Exactly solvable pieces for the mixed-spin (2, 1/2) Heisenberg model on the two-sublattice hyperhoneycomb lattice, J = (−1, 1/2)

Spins 2 (A sites) and 1/2 (B sites) sit on the infinite hyperhoneycomb lattice (the three-coordinated net (10,3)-b). Its 3D cell has four sites (A1, A2, B1, B2), and B1(0,1,0) is B1 shifted by (0,1,0) cells. Each cell's six bonds form two symmetry classes:
class 1, J₁ = −1: A1–B2, A2–B1 (making dimers)
class 2, J₂ = 1/2: A1–B1, A1–B1(0,1,0), A2–B2(0,0,−1), A2–B2(1,0,−1) (making chains)
H = Σ J Sᵢ·Sⱼ counts each bond once, with ħ = 1. Bound the ground-state energy per site, e.

Decimal bounds are rounded outwards (lower ones down, upper ones up). Gaps and percentages come from the printed numbers.

Let cₖ be the mean of ⟨S·S⟩ over class k. The classes have 1/2 and 1 bonds per site, so e = −(1/2)c₁ + (1/2)c₂. An operator inequality on a small piece, averaged over its symmetry copies, constrains c₁ and c₂ in any state. Minimizing e under such constraints gives a lower bound. A piece's sites are numbered as listed, and a sum of spins shares its letter with its quantum number.

Single bonds allow −3/2 ≤ c₁, c₂ ≤ 1 for spins 1/2 and 2, so e ≥ −5/4, with the optimum c = (1, −3/2).

Stars.
(a) On the two-arm star {B1, A1, A1(0,−1,0)}, K = S₂+S₃ and T = S₁+K give S₁·K = (1/2)T(T+1) − (1/2)K(K+1) − 3/8, with minimum −5/2 at (K, T) = (4, 7/2) (next −2 at (3, 5/2), then −3/2 at (2, 3/2)). Its two bonds of class 2 give 2c₂ ≥ −5/2, which the last optimum's −3 violates.
By c₁ ≤ 1 and (a), e = (1/2)(−c₁) + (1/4)(2c₂) ≥ −1/2 − 5/8 = −9/8, now at c = (1, −5/4).

Trial states give upper bounds.
Put A2 and B1 down and A1 and B2 up in every cell. Then 0 of 2 and 4 of 4 bonds are antiparallel, so c = (1, −1) and e ≤ −1.
On each antiparallel bond, with i up and j down, now apply exp(−2iθ SˣᵢSʸⱼ), and write s = sin θ, u = cos θ. These gates commute, and a partner of spin S shortens a site's mean spin by u^(2S). Summing 2S over a site's partners gives m = 2 (A1, A2) and 8 (B1, B2). With g = uᵐ⁻¹, a gated bond's ⟨S·S⟩ is multiplied by gᵢgⱼ + s(gᵢ + gⱼ), and any other's by u^(2S) for each partner that its ends don't share:
  c₁ = u¹⁰
  c₂ = −u⁸ − su − su⁷
At s = 0.11, c ≈ (0.9409, −1.1672) and e ≤ −1.0540.

Each row keeps the pieces above it, except in the last column. Gaps run from the exact fractions above to the −1.0540 of the gated state, relative to its magnitude.
pieces added | inequalities kept for these pieces (the strongest for each left side) | e ≥ | gap | e ≥ from these and single bonds
single bonds | 4 | −1.2500 | 19% | −1.2500
stars | 3 | −1.1250 | 6.7% | −1.1250
Of the inequalities kept in all rows together, two aren't printed above, as no bound in the table needs them.

So −1.1250 ≤ e ≤ −1.0540. The gated state leaves slack 0.0591 in c₁ ≤ 1 and 0.1656 in (a). Multiplied by 1/2 and 1/4, that is 42% and 58% of the gap of 0.0710. With e ≤ −1.0540, the inequalities above force c₁ ≥ 0.858; −1.250 ≤ c₂ ≤ −1.108. Separable pairs have c₂ ≥ −1, so there are entangled bonds in class 2.